The vertical singlet–triplet gap of salicylic acid, by partitioning

Salicylic acid, C₇H₆O₃, has the SMILES OC(=O)c1ccccc1O, whose order numbers its heavy atoms. It is held planar, with these (y, z) in Å: O1 (−1.37, 2.52), C2 (−0.14, 1.98), O3 (0.86, 2.70), C4 (−0.11, 0.52), C5 (−1.30, −0.25), C6 (−1.25, −1.63), C7 (0, −2.28), C8 (1.18, −1.55), C9 (1.15, −0.15), O10 (2.32, 0.51), H on O1 (−1.24, 3.49), H on O10 (2.11, 1.48). The other hydrogens lie on the outer bisectors, with C–H = 1.09 Å. Ĥ is the Coulomb Hamiltonian of 8 of its 12 valence π electrons (64 electrons in all are frozen) in 8 orbitals: π₃² π₄² π₅² π₆² of Hartree–Fock (RHF) in 6-31G, and the 4 virtual π combinations closest to the STO-3G space. Its rounded integrals define a finite-basis problem, not the continuum one. Energies are in mEh, with totals counted from E(RHF) = −492.977 Eh. The Fock levels are π₃ −506 (43% on O3), π₄ −491 (21% on C6), π₅ −366 (30% on C4), π₆ −329 (30% on C6), π₇ 129 (26% on C2), π₈ 223, π₉ 277 (32% on C2) and π₁₀ 445. Percentages are uncertified weights of orbitals on atoms and, below, of vectors in excitations i → a of the RHF determinant (only the largest are listed). The active orbitals are then relaxed to minimize the mean energy of the two states below (CASSCF), and keep their names.

Bound G = E(triplet) − E(singlet) between the lowest states of each spin in these orbitals (labels in Cs), from growing sets of perturbatively selected configurations. Bounds are rounded outwards. Widths are taken from the printed bounds; other table entries, intermediate steps and diagnostics use unrounded values.

As an exception, the bounds on G come from the printed bounds on the two energies. The Ritz bound U is rounded up.

Each set starts from the heaviest configuration in its spin's lowest state, as found by an untimed diagonalization. The kept configurations give a Ritz bound U, with residual r. Replacing Ĥ's block among the others by anything smaller gives a lower bound, as a small Schur complement. Two choices are a flat floor q, and a scaled diagonal U + κ(D − U), with D each configuration's mean energy. The best q and κ are found from that whole block, and proved by Cholesky factorizations. For small r, the scaled bound is usually about U − e₂/κ, where e₂ = Σr²/(D − U) is the second-order correction.

The singlet (1764 ¹A′ states) starts from RHF's occupations. Its largest second-order terms are 8.23 (π₆² → π₈²), 8.09 (π₅ π₆ → π₇ π₈) and 4.41 (π₅ π₆ → π₈ π₉). With a residual norm of 238.34 and q = 100, the flat bound is 50.94 − √(49.06² + 238.34²) ≈ −192.4.
kept | ms | U | ‖r‖ | q | flat bound | e₂ | κ | scaled bound | state that limits κ
1 | 1600 | 1.9 | 238 | 100 | −192.4 | 67.0 | 0.21 | −161.1 | 37% π₆ → π₇
7 | 1500 | −21.1 | 213 | 104 | −188.7 | 44.3 | 0.25 | −145.0 | 33% π₆ → π₇
28 | 1500 | −52.5 | 148 | 112 | −158.4 | 19.7 | 0.30 | −114.8 | 29% π₆ → π₇
107 | 1500 | −70.4 | 83.3 | 372 | −89.7 | 4.46 | 0.52 | −80.4 | 3.8% π₃ π₅ → π₇ π₈
312 | 1400 | −74.2 | 52.6 | 398 | −81.5 | 1.54 | 0.55 | −77.4 | 3.4% π₃ π₅ π₆² → π₇² π₈ π₉
794 | 2600 | −75.90 | 20.4 | 420 | −76.90 | 0.200 | 0.65 | −76.24 | 6.2% π₃ π₆² → π₇ π₈ π₁₀
With 312 kept, the scaled bound is 1.3 under the uncertified −76.133, and the flat one 5.4. Plain U − e₂ is no bound: with 1 kept it gives −65.1, above that −76.133.

The triplet (2352 ³A′ states) starts from π₅ → π₇. Left outside is a state that is 57% π₆ → π₇, too low for a useful κ. With a residual norm of 250.33 and q = 88, the flat bound is 151.07 − √(63.07² + 250.33²) ≈ −107.1.
kept | ms | U | ‖r‖ | q | flat bound | e₂ | κ | scaled bound | state that limits κ
1 | 1800 | 214.2 | 250 | 88 | −107.1 | – | – | – | 57% π₆ → π₇
7 | 3800 | 153.7 | 242 | 196 | −72.8 | 79.6 | 0.10 | −55.4 | 28% π₄ → π₈
33 | 3800 | 118.8 | 205 | 207 | −62.9 | 43.6 | 0.20 | −27.8 | 24% π₄ → π₈
133 | 3400 | 85.1 | 136 | 266 | −11.2 | 15.3 | 0.40 | 42.6 | 10% π₃ π₆ → π₇²
401 | 3600 | 70.7 | 77.7 | 307 | 9.0 | 3.89 | 0.52 | 61.7 | 5.2% π₃ π₄ π₅ π₆ → π₇² π₈²
1066 | 5900 | 66.7 | 35.5 | 836 | 64.8 | 0.683 | 0.62 | 65.5 | 9.9% π₃ π₅ π₆² → π₇² π₈ π₁₀
With 401 kept, the scaled bound is 4.2 under the uncertified 65.929, and the flat one 57. Plain U − e₂ is no bound: with 7 kept it gives 74.1, above that 65.929. Ignoring the signs outside the kept 401, as Gershgorin's discs do, would cut κ from 0.52 to −1.03.

Row by row, with the better lower bound, G lies in [−109.0, 375.3], [−34.3, 298.7], [24.7, 233.6], [113.0, 165.5], [135.9, 148.1] and [141.40, 142.94]. The last is [3.847, 3.890] eV, with a width of 1.1% of the uncertified |G| = 142.1 mEh. In this space the singlet is lower, as row 3 is the first to show.